A Lovász matrix for seven Pauli strings on five qubits

Each site has a spin ½ with Pauli matrices X, Y, Z, and a string is a product of these. Enclose the lowest eigenvalue E₀ of
  H = 3Z₁X₂ − 3X₁Y₅ − X₃X₄ + 2Z₃Y₄ + X₃X₅ − 2Z₄Z₅ − X₁X₂Z₄

Bounds are rounded outwards (lower ones down, upper ones up). Percentages come from the rounded numbers as printed.

These terms anticommute:
  Z₁X₂ with X₁Y₅, X₁X₂Z₄
  X₁Y₅ with X₃X₅, Z₄Z₅
  X₃X₄ with Z₄Z₅, X₁X₂Z₄
  Z₃Y₄ with X₃X₅, Z₄Z₅, X₁X₂Z₄
  X₃X₅ with Z₄Z₅
On any set of mutually anticommuting strings P, Σ⟨P⟩² ≤ 1, because the operator Σ⟨P⟩P has the mean Σ⟨P⟩² and squares to that same number. These inequalities can be added with weights. The weighted sets
  1 × {X₃X₄, X₁X₂Z₄}
  2 × {Z₃Y₄, X₃X₅, Z₄Z₅}
  3 × {Z₁X₂, X₁Y₅}
add up to 3⟨Z₁X₂⟩² + 3⟨X₁Y₅⟩² + ⟨X₃X₄⟩² + 2⟨Z₃Y₄⟩² + 2⟨X₃X₅⟩² + 2⟨Z₄Z₅⟩² + ⟨X₁X₂Z₄⟩² ≤ 6. By Cauchy–Schwarz, with each squared coupling divided by its coefficient in that sum,
  ⟨H⟩² ≤ 6·(9/3 + 9/3 + 1 + 4/2 + 1/2 + 4/2 + 1) = 75,
so E₀ ≥ −5√3 ≥ −8.6603.

The strings X₁Y₅, Z₄Z₅, X₃X₄, X₁X₂Z₄, Z₁X₂ form an odd cycle in which only neighbours anticommute, so such sets need not be optimal. Write H = Σ hₖPₖ, in the order of H's terms. For a real symmetric N ⪰ 0, the operator Σ NₖₗPₖPₗ is a sum of squares, and the entries of anticommuting pairs drop out of it. With Nₖₗ = −2hₖhₗ for commuting pairs, take N =
  [19, −12, 6, −12, −6, 12, −1]
  [−12, 16, −6, 12, 2, −4, −6]
  [6, −6, 13, 4, 2, 2, 2]
  [−12, 12, 4, 18, 6, −7, −2]
  [−6, 2, 2, 6, 4, −5, 2]
  [12, −4, 2, −7, −5, 10, −4]
  [−1, −6, 2, −2, 2, −4, 6]
It is positive semidefinite, since
  xᵀNx = (1/4)(−6x₁ + 2x₂ + 2x₃ + 6x₄ + 4x₅ − 5x₆ + 2x₇)² + (1/20)(4x₁ − 14x₂ + 2x₃ − 10x₄ − 3x₆ + 10x₇)² + (1/4)(−x₁ + 2x₂ + 2x₃ + 4x₄ − x₆)² + (1/420)(−57x₁ + 42x₂ − 66x₃ − 31x₆)² + (1/21)(x₁ + 3x₃ + 3x₆)² + (1/12)(3x₁ + 2x₆)² + (5/12)x₁².
All cross terms cancel in 2H² + Σ NₖₗPₖPₗ = 2·29 + 86. So H² ≤ 72 and E₀ ≥ −6√2 ≥ −8.4853.

For an upper bound, start from the uniform mixture with X₃X₄ = X₁Y₅ = 1, Z₃Y₄ = −1. With c = cos θ and s = sin θ, U = exp(iθG/2) has U†PU = cP + i·sPG if P anticommutes with G. Apply U in turn for
  G = Y₁X₂Y₅, c₁ = 21/29, s₁ = −20/29
  G = Z₃X₄Z₅, c₂ = 12/13, s₂ = 5/13
  G = Y₃Y₄X₅, c₃ = 40/41, s₃ = −9/41
Only products of the fixed strings have nonzero means in the starting state, so ⟨Z₁X₂⟩ = s₁ = −20/29, ⟨X₁Y₅⟩ = c₁c₂c₃ = 10080/15457, ⟨X₃X₄⟩ = c₂ = 12/13, ⟨Z₃Y₄⟩ = −c₂c₃ = −480/533, ⟨X₃X₅⟩ = c₂s₃ = −108/533, ⟨Z₄Z₅⟩ = s₂ = 5/13, ⟨X₁X₂Z₄⟩ = 0. This gives ⟨H⟩ = 3·(−20/29) − 3·(10080/15457) − 12/13 + 2·(−480/533) − 108/533 − 2·(5/13) ≤ −7.7214.

Hence −8.4853 ≤ E₀ ≤ −7.7214, a gap of 9.9% of the trial energy's depth below the spectrum's mean (at 0). Numerically (uncertified) E₀ ≈ −7.9592, so the lower bound has 69% of the slack.